H in a trap and in an electric field of 0.03, m = 1: bounding the electron's mean position along the axis from both sides by a moment bootstrap

An electron moves at distance r from a nucleus of charge 1 fixed at the origin. A harmonic trap of frequency 0.1 is centred on the origin. An electric field of 0.03 is parallel to z. E is the lowest level with angular momentum 1 about the z axis. In atomic units
  H = −∇²/2 + V, with V = −1/r + 3z/100 + r²/200.
Take it as known from a trial state that E ≤ −0.04922. The trial state's other means are not bounds, however. The task is to bound the electron's mean position along the axis in the exact state, without a basis set.

The configurations are |z| ≤ r. The lowest state is unique and has no nodes beyond those that its symmetry forces, so it is χ times a function of r and z, where χ = x + iy. As ∇²χ = 0, ∇²(χf) = χΔf, where Δf = ∇²f + 2∇χ·∇f/χ. Then
  |∇r|² = 1, |∇z|² = 1, ∇r·∇z = z/r, Δr = 4/r, Δz = 0.
The quantity to bound is the mean of O = z. In the trial state, which comes from a large variational calculation, this mean is about −1.03 (computed).

Let ψ be the lowest state, ⟨X⟩ the mean of X with weight |ψ|², and g = ∇ ln(ψ/χ). For any function f, ⟨f(H − E)⟩ = 0, which after integrating by parts reads
  ⟨f|g|²/2 + f(V − E) − Δf/4⟩ = 0.
For any vector field Y, integrating by parts gives
  ⟨Y·g + div Y/2⟩ = 0,
where div includes the weight |χ|², so that div(h∇v) = ∇h·∇v + hΔv. Here Y and ∇f must stay bounded near the charges, have no jumps, and grow at most like a power, so that no boundary term is left. The bootstrap keeps a few of these identities, forgets that they come from a wave function, and allows any probability distribution of the configuration and of g that satisfies them. The bound is the most extreme mean of any allowed distribution. An identity that this distribution already satisfies can't improve it alone. One that it violates may not either, if other distributions tie with it. To prove a bound, add the identities with multipliers, so that f and Y become sums, and κ multiplies the virial theorem, ⟨|g|²/2 − V′/2⟩ = 0, where V′ is the derivative of V with respect to a dilation, which multiplies each term by its degree in length. Completing the square in g gives
  ⟨f(V − E) − κV′/2 − Δf/4 + div Y/2 − |Y|²/(2(f + κ))⟩ ≤ 0, provided that f ≥ 0 and f + κ ≥ 0.
As f ≥ 0, this stays true with E raised to −0.04922. Call the function in these brackets U. Then if O + U ≥ C everywhere, ⟨O⟩ ≥ C, and if O − U ≤ C everywhere, ⟨O⟩ ≤ C. “Proved” means that this was verified rigorously for all configurations by Bernstein subdivision. Proved bounds are rounded outwards. Limits are for ε → 0⁺, and a vanishing probability can still add to a mean that is large there. The distributions are rounded, so they meet even the kept identities only to within about 3% of their terms.

Each round scans a list of 26 simple identities for single additions, taking each f with its matching Y. It also looks for groups, by adding all the identities up to some degree and, if they gain, dropping the least useful in turn. It sets aside additions that gain too little, are numerically doubtful, or would bring more than 6 new identities or 14 in all. Of the rest it keeps the one with the largest estimate of ln(old gap/new gap)/(n + 1), even if another has a better bound. Here n is the number of identities added, and the gap is to the trial state's mean of O. Any other additions shown are picked afterwards, and only if their bounds are worse and don't nearly tie. The tests on the distributions also come afterwards, and play no part in the choice.

First the lower bound. Start with (1) and (2):
  (1) f = 1: ⟨|g|²⟩/2 − ⟨1/r⟩ + 3⟨z⟩/100 + ⟨r²⟩/200 − E = 0.
  (2) Y = ∇r: ⟨∇r·g⟩ + 2⟨1/r⟩ = 0.
With f = 20 and Y = 10∇r, ⟨O⟩ ≥ −8 is proved.
The allowed distribution with the smallest ⟨O⟩ is about this one (computed), which no wave function has:
  probability 1 at r = 7.9, z = −7.9 (along −z), with g = −0.5∇r
  probability 0.12ε at r = ε, z = ε (at the origin, along +z), with g = −0.5∇r

Round 1. Some of the candidate identities, tested on this distribution with E = −0.04922:
  (3) The virial theorem, from ⟨[H, G]⟩ = 0 for the generator G of dilations: ⟨|g|²⟩/2 − ⟨1/r⟩/2 − 3⟨z⟩/200 − ⟨r²⟩/200 = 0.
    Here the left side is 0.125 − 0.123 + 0.119 − 0.312 ≈ −0.191.
  (4) Y = r∇z: ⟨r∇z·g⟩ + ⟨z/r⟩/2 = 0.
    Here the left side is 3.95 − 0.50 ≈ 3.45.
  (5) Y = ∇z: ⟨∇z·g⟩ = 0.
    Here the left side is 0.500.
  (6) f = z: ⟨z|g|²⟩/2 − ⟨z/r⟩ + 3⟨z²⟩/100 + ⟨r²z⟩/200 − E⟨z⟩ = 0.
    Here the left side is −0.99 + 1.00 + 1.87 − 2.47 − 0.39 ≈ −0.98.
  (7) Y = z∇r: ⟨z∇r·g⟩ + 5⟨z/r⟩/2 = 0.
    Here the left side is 3.95 − 2.50 ≈ 1.45.
Adding identities to those kept so far would give (computed):
  (3): ⟨O⟩ ≥ −6.8
  (4): ⟨O⟩ ≥ −3.9
  (5): ⟨O⟩ ≥ −4.5
  (6) and (7): ⟨O⟩ ≥ −7.6
Keep (4). With f = 34 and Y = 25∇r + 3r∇z, ⟨O⟩ ≥ −4 is proved.
The allowed distribution with the smallest ⟨O⟩ is about this one (computed), which no wave function has:
  probability 0.904 at r = 5, z = −5 (along −z), with g = −0.735∇r − 0.441∇z
  probability 0.096 at r = 7, z = 7 (along +z), with g = −0.735∇r − 0.618∇z

Round 2. Some of the candidate identities, tested on this distribution with E = −0.04922:
  (6) as above.
    Here the left side is 0.420 + 0.808 + 0.819 − 0.400 − 0.189 ≈ 1.458.
  (7) as above.
    Here the left side is 0.42 − 2.02 ≈ −1.60.
  (5) as above.
    Here the left side is 0.136.
  (8) f = r²: ⟨r²|g|²⟩/2 − 5/2 − ⟨r⟩ + 3⟨r²z⟩/100 + ⟨r⁴⟩/200 − E⟨r²⟩ = 0.
    Here the left side is 5.28 − 2.50 − 5.19 − 2.40 + 3.98 + 1.34 ≈ 0.51.
  (9) Y = r²∇r: ⟨r²∇r·g⟩ + 3⟨r⟩ = 0.
    Here the left side is −13.0 + 15.6 ≈ 2.6.
Adding identities to those kept so far would give (computed):
  (6) and (7): ⟨O⟩ ≥ −3.05
  (5): ⟨O⟩ ≥ −3.57
  (8) and (9): ⟨O⟩ ≥ −1.97
Keep (8) and (9). Leaving one of them out would give, for example (computed):
  (8) alone: no gain (meaning under about 1% of what is left to gain)
With f = 26.5 + 0.9r² and Y = (15.4 + r²)∇r + 3.4r∇z, ⟨O⟩ ≥ −2 is proved.

Round 3. Some of the candidate identities:
  (10) Y = z∇z: ⟨z∇z·g⟩ + 1/2 = 0.
Adding identities to those kept so far would give (computed):
  (3): ⟨O⟩ ≥ −1.95
  (5): ⟨O⟩ ≥ −1.45
  (10): ⟨O⟩ ≥ −1.94
  (6) and (7): ⟨O⟩ ≥ −1.51
Keep (5). With f = 68.6 + 0.9r² and Y = (38.4 + 1.4r²)∇r + (6 + 3.93r)∇z, ⟨O⟩ ≥ −1.46 is proved.

Round 4. Some of the candidate identities:
  (11) f = r: ⟨r|g|²⟩/2 − ⟨1/r⟩ − 1 + 3⟨rz⟩/100 + ⟨r³⟩/200 − E⟨r⟩ = 0.
  (12) Y = r∇r: ⟨r∇r·g⟩ + 5/2 = 0.
Adding identities to those kept so far would give (computed):
  (6) and (7): ⟨O⟩ ≥ −1.42
  (3): ⟨O⟩ ≥ −1.42
  (3), (11) and (12): ⟨O⟩ ≥ −1.25
Keep (3), (11) and (12). Leaving one of them out would give, for example (computed):
  (3) and (11) alone: ⟨O⟩ ≥ −1.42
  (11) and (12) alone: ⟨O⟩ ≥ −1.37
With f = 78.8 + 16r + 0.164r², Y = (53.9 + 8r + 1.7r²)∇r + (5 + 7.37r)∇z and κ = 16, ⟨O⟩ ≥ −1.27 is proved.

Now the upper bound. Start with (1) and (2).
With f = 33 and Y = 22∇r, ⟨O⟩ ≤ 0.62 is proved.
The allowed distribution with the largest ⟨O⟩ is about this one (computed), which no wave function has:
  probability 0.638 at r = 3.1, z = 1.5 (at 61° to +z), with g = −0.667∇r
  probability 0.35 at r = 3.1, z = −1.1 (at 111° to +z), with g = −0.667∇r
  probability 0.012 at r = 3, z = 1 (at 71° to +z), with g = −0.667∇r

Round 1. Some of the candidate identities, tested on this distribution with E = −0.04922:
  (3) as above.
    Here the left side is 0.222 − 0.161 − 0.009 − 0.048 ≈ 0.004.
  (12) as above.
    Here the left side is −2.07 + 2.50 ≈ 0.43.
Adding identities to those kept so far would give (computed):
  (3): no gain
  (12): ⟨O⟩ ≤ −0.26
Keep (12). With f = 33.3 and Y = (16.7 + 1.7r)∇r, ⟨O⟩ ≤ −0.25 is proved.
The allowed distribution with the largest ⟨O⟩ is about this one (computed), which no wave function has:
  probability 0.43 at r = 3.62, z = −3.6 (at 174° to +z), with g = −0.686∇r
  probability 0.42 at r = 3.64, z = 1.92 (at 58° to +z), with g = −0.687∇r
  probability 0.15 at r = 3.57, z = 3.09 (at 30° to +z), with g = −0.684∇r
  probability 0.069ε at r = ε, z = ε (at the origin, along +z), with g = −0.502∇r

Round 2. Some of the candidate identities, tested on this distribution with E = −0.04922:
  (5) as above.
    Here the left side is 0.0523.
  (11) as above.
    Here the left side is 0.85 − 0.35 − 1.00 − 0.03 + 0.24 + 0.18 ≈ −0.11.
  (4) as above.
    Here the left side is 0.191 − 0.038 ≈ 0.153.
  (9) as above.
    Here the left side is −9.0 + 10.9 ≈ 1.9.
  (3) as above.
    Here the left side is 0.235 − 0.173 + 0.004 − 0.066 ≈ 0.000.
  (10) as above.
    Here the left side is −1.62 + 0.50 ≈ −1.12.
  (7) as above.
    Here the left side is 0.191 − 0.191 ≈ 0.000.
Adding identities to those kept so far would give (computed):
  (3): no gain
  (5): ⟨O⟩ ≤ −0.28
  (3), (4), (5), (9) and (11): ⟨O⟩ ≤ −0.77
  (10): no gain
  (7): no gain
Keep (3), (4), (5), (9) and (11). Leaving one of them out would give, for example (computed):
  (4), (5), (9) and (11) alone: ⟨O⟩ ≤ −0.64
  (3), (4), (5) and (11) alone: ⟨O⟩ ≤ −0.31
With f = 120.8 + 14r, Y = (72.2 + 10.3r + 1.4r²)∇r + (4 + 5.8r)∇z and κ = 16, ⟨O⟩ ≤ −0.76 is proved.

Round 3. Some of the candidate identities:
  (13) Y = rz∇r: ⟨rz∇r·g⟩ + 3⟨z⟩ = 0.
  (14) Y = rz∇z: ⟨rz∇z·g⟩ + ⟨r⟩/2 + ⟨z²/r⟩/2 = 0.
Adding identities to those kept so far would give (computed):
  (10): ⟨O⟩ ≤ −0.779
  (13): no gain
  (7): ⟨O⟩ ≤ −0.776
  (14): ⟨O⟩ ≤ −0.775
  (7) and (10): ⟨O⟩ ≤ −0.829
  (6) and (7): ⟨O⟩ ≤ −0.776
Keep (7) and (10). With f = 149.15 + 18r, Y = (89.4 + 13.36r + 2.2z + 1.8r²)∇r + (13.5 + 4.8r − 0.5z)∇z and κ = 20, ⟨O⟩ ≤ −0.82 is proved.
One more round was tried, but did not end in a better proved bound.

Together, −1.27 ≤ ⟨O⟩ ≤ −0.82.